Effective mass along ∇z from the ground state's density, in a body-centred orthorhombic lattice with space group Ima2

In the infinite continuum, H = −∇² + (∇²√ρ)/√ρ has ground state √ρ, where

ρ = 1 − 0.4 C₁ + 0.6 C₂ + 0.3 C₃
C₁ = sin x sin y
C₂ = cos y cos z
C₃ = sin 2z

The coordinates are the phases of the reciprocal basis vectors, in which ∇² = ∂x² + 0.75∂y² + 1.25∂z². For small k along ∇z the lowest band is φ|k|². Bound φ = m/m*, which is also a mean-field condensate's superfluid fraction at this density.

Bounds are rounded outwards (lower ones down, upper ones up). Percentages come from the printed numbers.

For periodic u, the state √ρ exp(iκ(z + u)) has energy κ²J, where J = ⟨ρ|∇(z + u)|²⟩ is a mean over the cell. The best u is exact to order κ², so φ = min J/1.25. Subdividing the cell proves 0.08 ≤ ρ ≤ 1.92, so φ ≥ 0.08. By Cauchy–Schwarz, any conserved current also gives a lower bound. A uniform one gives φ ≥ 1/⟨1/ρ⟩ ≥ 0.74, and straight streamlines (Leggett) the mean of each line's harmonic mean, φ ≥ 0.81. At fixed z, ρ averages to 1 + 0.3 sin 2z, so the best u(z) gives the harmonic mean of that, φ ≤ 0.96.

Any u has a residual r = ∇·ρ∇(z + u), and correcting it would lower J by exactly ⟨r (−∇·ρ∇)⁻¹ r⟩. Replacing ρ there by its extremes puts the minimum between J − R/0.08 and J − R/1.92, where R = ⟨r (−∇²)⁻¹ r⟩. These nine waves are needed, with −∇²f = tf:

wave | t | mean square
f₁ = cos y sin z | 2 | 1/4
f₂ = cos 2z | 5 | 1/2
f₃ = cos y cos z | 2 | 1/4
f₄ = sin 2z | 5 | 1/2
f₅ = sin x sin 2y sin z | 5.25 | 1/8
f₆ = sin x sin y cos 2z | 6.75 | 1/8
f₇ = cos 2y sin 2z | 8 | 1/4
f₈ = cos y cos 3z | 12 | 1/4
f₉ = sin 4z | 20 | 1/2

∇z·∇C₁ = 0, ∇z·∇C₂ = −1.25 f₁ and ∇z·∇C₃ = 2.5 f₂. So u = 0 has r = −0.75 f₁ + 0.75 f₂ and R = 0.75²×(1/4)/2 + 0.75²×(1/2)/5 ≈ 0.1266, giving −0.27 ≤ φ ≤ 0.95, which gains nothing from below. Next vary u in f₁ and f₂.

−∇·(C₁∇f₁) = (11/8) f₅
−∇·(C₂∇f₁) = (5/8) f₄ + f₇
−∇·(C₃∇f₁) = −(1/4) f₃ − (9/4) f₈
−∇·(C₁∇f₂) = 5 f₆
−∇·(C₂∇f₂) = (5/4) f₃ + (15/4) f₈
−∇·(C₃∇f₂) = 5 f₉

With coefficients c₁ and c₂, J = 1.25 + 0.375 c₁ − 0.75 c₂ + 0.5 c₁² + 2.5 c₂². Near its minimum, u = −0.38 f₁ + 0.15 f₂ has J ≈ 1.123 and
r = 0.01 f₁ − 0.141 f₃ + 0.1425 f₄ − 0.209 f₅ + 0.3 f₆ + 0.228 f₇ − 0.594 f₈ − 0.225 f₉.
Then R ≈ 0.0175 (its largest parts being 42% from f₈, 14% from f₃ and 12% from f₄), so 0.72 ≤ φ ≤ 0.90. The best u has the symmetry of ∇z·∇ρ, and all such waves up to a cutoff give:

symmetrized waves in u | J/1.25 ≤ | φ ≥ | φ ≤ | width/(1 − φ) | time
7 with t ≤ 5 | 0.90 | 0.75 | 0.89 | 115% | 5 ms
19 with t ≤ 8 | 0.90 | 0.78 | 0.89 | 90% | 1 ms
44 with t ≤ 16 | 0.883 | 0.848 | 0.882 | 28% | 2 ms
100 with t ≤ 29.75 | 0.880 | 0.868 | 0.880 | 9.8% | 8 ms
223 with t ≤ 51.75 | 0.8785 | 0.8765 | 0.8784 | 1.6% | 14 ms
493 with t ≤ 88.25 | 0.87815 | 0.87787 | 0.87814 | 0.22% | 39 ms

So 1.13877 ≤ m*/m ≤ 1.13913. Second order in ρ − 1 gives 1 − 0.1266/1.25, which is provably too high, by about 17% of 1 − φ. Along ∇x, φ lies in [0.975, 0.976], so that direction is lighter. Along ∇y, φ lies in [0.943, 0.944], so that direction is lighter.

Changing the modulation gives:

ρ | second order | certified φ
1 − 0.2 C₁ + 0.3 C₂ + 0.15 C₃ | 0.975 | [0.973, 0.974]
1 + 0.6 C₂ + 0.3 C₃ | 0.899 | [0.882, 0.883]
1 − 0.4 C₁ + 0.3 C₃ | 0.955 | [0.952, 0.953]
1 − 0.4 C₁ + 0.6 C₂ | 0.944 | [0.939, 0.940]